An electron and a repulsive charge in a quarter ball with a Neumann wall: local-energy bounds

In effective atomic units, H = −½∇² + 1/r acts in the 3D continuum region r < 3, 0 < φ < π/2, with ∂ψ/∂r = 0 at r = 3 and ψ = 0 on the flat part of the boundary. Bound E, the second level with the angular factor sin²θ sin 2φ, from both sides. Levels are counted within that sector.

Bounds, including intermediate ones, are rounded outwards (lower ones down, upper ones up). Gaps and shortfalls come from the printed numbers.

Since 1/r ≥ 1/3, and the second level without it is at least 2.952, E ≥ 3.285.

The angular factor is an eigenfunction of the angular Laplacian with eigenvalue −6. Put r = 3x and write the radial function as r² f(x). On 0 < x < 1,
  Hf = [−x f″ − 6f′ + 6f]/(18x).
The boundary condition is f′(1) = −2f(1). Any such f with one simple node and a bounded local energy e = Hf/f is the second eigenfunction of H − e, with eigenvalue 0, so E lies between the extremes of e. The node is put at x = 4/5. For e to stay finite, f needs f′(0) = f(0) (the cusp) and f″(4/5) = −(15/2)f′(4/5).

The simplest choice is f = 2176 + 2176x − 18720x² + 21650x³ − 7375x⁴ = (4 − 5x)(544 + 1224x − 3150x² + 1475x³). Then e = (11464 − 12000x + 1475x²)/(1632 + 3672x − 9450x² + 4425x³), which is least at x = 1 and greatest at x = 0, so 313/93 ≤ E ≤ 1433/204.

Degree 5 allows:
  f = (4 − 5x)(16 + 36x − 75x² + 11x³ + 15x⁴) = 64 + 64x − 480x² + 419x³ + 5x⁴ − 75x⁵,
  f′ = 64 − 960x + 1257x² + 20x³ − 375x⁴,
  f″ = −960 + 2514x + 60x² − 1500x³,
  18x·Hf = 7104x − 12936x² + 2334x³ + 3780x⁴ − 450x⁵,
  e = (296 − 169x − 114x² + 15x³)/(48 + 108x − 225x² + 33x³ + 45x⁴).
Expand both polynomials in x^j(1 − x)^(4 − j):
j | numerator | denominator | ratio
0 | 296 | 48 | 6.17
1 | 1015 | 300 | 3.38
2 | 1155 | 387 | 2.98
3 | 464 | 99 | 4.69
4 | 28 | 9 | 3.11
The denominators are positive, so f has no other zero and e is a weighted mean of the ratios. Rows 2 and 0 prove 2.98 ≤ E ≤ 6.17.

Degree 9 does better:
  f = (4 − 5x)(80 + 180x − 111x² − 412x³ − 69x⁴ + 679x⁵ − 261x⁶ − 143x⁷ + 75x⁸) = 320 + 320x − 1344x² − 1093x³ + 1784x⁴ + 3061x⁵ − 4439x⁶ + 733x⁷ + 1015x⁸ − 375x⁹,
  f′ = 320 − 2688x − 3279x² + 7136x³ + 15305x⁴ − 26634x⁵ + 5131x⁶ + 8120x⁷ − 3375x⁸,
  f″ = −2688 − 6558x + 21408x² + 61220x³ − 133170x⁴ + 30786x⁵ + 56840x⁶ − 27000x⁷,
  18x·Hf = 20736x + 18168x² − 70782x³ − 142346x⁴ + 311340x⁵ − 88206x⁶ − 101162x⁷ + 53340x⁸ − 2250x⁹,
  e = (2592 + 5511x − 1959x² − 20242x³ + 13615x⁴ + 5993x⁵ − 5154x⁶ + 225x⁷)/(720 + 1620x − 999x² − 3708x³ − 621x⁴ + 6111x⁵ − 2349x⁶ − 1287x⁷ + 675x⁸).
Expand both polynomials in x^j(1 − x)^(8 − j):
j | numerator | denominator | ratio
0 | 2592 | 720 | 3.6000
1 | 26247 | 7380 | 3.5565
2 | 109194 | 30501 | 3.5800
3 | 228887 | 64638 | 3.5411
4 | 257345 | 72954 | 3.5275
5 | 156890 | 43587 | 3.5995
6 | 51017 | 14373 | 3.5495
7 | 8705 | 2430 | 3.5823
8 | 581 | 162 | 3.5864
Rows 4 and 0, rounded outwards, prove 3.5274 ≤ E ≤ 3.6000. Subdivision sharpens that to 3.5538 ≤ E ≤ 3.6000, with e least near x = 0.45.

The next level in the sector is Δ ≈ 3.42 higher. Polynomials that share a numerical solution's node, near x = 0.7994, are fitted to flatten e about its energy. Checked exactly, they give:
degree | lower | upper | gap/Δ | seconds
6 | 3.41 | 3.73 | 0.094 | 0.01
8 | 3.555 | 3.569 | 0.0041 | 0.02
10 | 3.56158 | 3.56196 | 1.1e-4 | 0.03
12 | 3.5617639 | 3.5617725 | 2.5e-6 | 0.04
15 | 3.561768175 | 3.561768201 | 7.6e-9 | 0.05

At E ≈ 3.562 the eigenfunction's series begins 1 + x − 4.15x² − 3.71x³ + 6.77x⁴ + 5.57x⁵, and f/320 begins 1 + x − 4.2x² − 3.42x³ + 5.58x⁴ + 9.57x⁵. The printed f of degree 9 has ⟨r⟩ ≈ 1.837, against 1.837 for the eigenfunction (both uncertified). Its bounds are 0.014 Δ apart, while its mean energy is only 2.4e-6 Δ below E (from unrounded values). With the node held at 4/5, the fit of degree 15 gives only 3.554 ≤ E ≤ 3.587, a gap of 0.0096 Δ. The comparison bound falls short of the best upper bound by 0.081 Δ (potential's minimum).

Local-energy bounds on the same level with ∂ψ/∂r = −σψ at r = 3:
σ | lower | upper
0 | 3.5617 | 3.5618
0.3 | 3.6745 | 3.6746
3 | 4.4306 | 4.4307
∞ (ψ = 0) | 5.2676 | 5.2677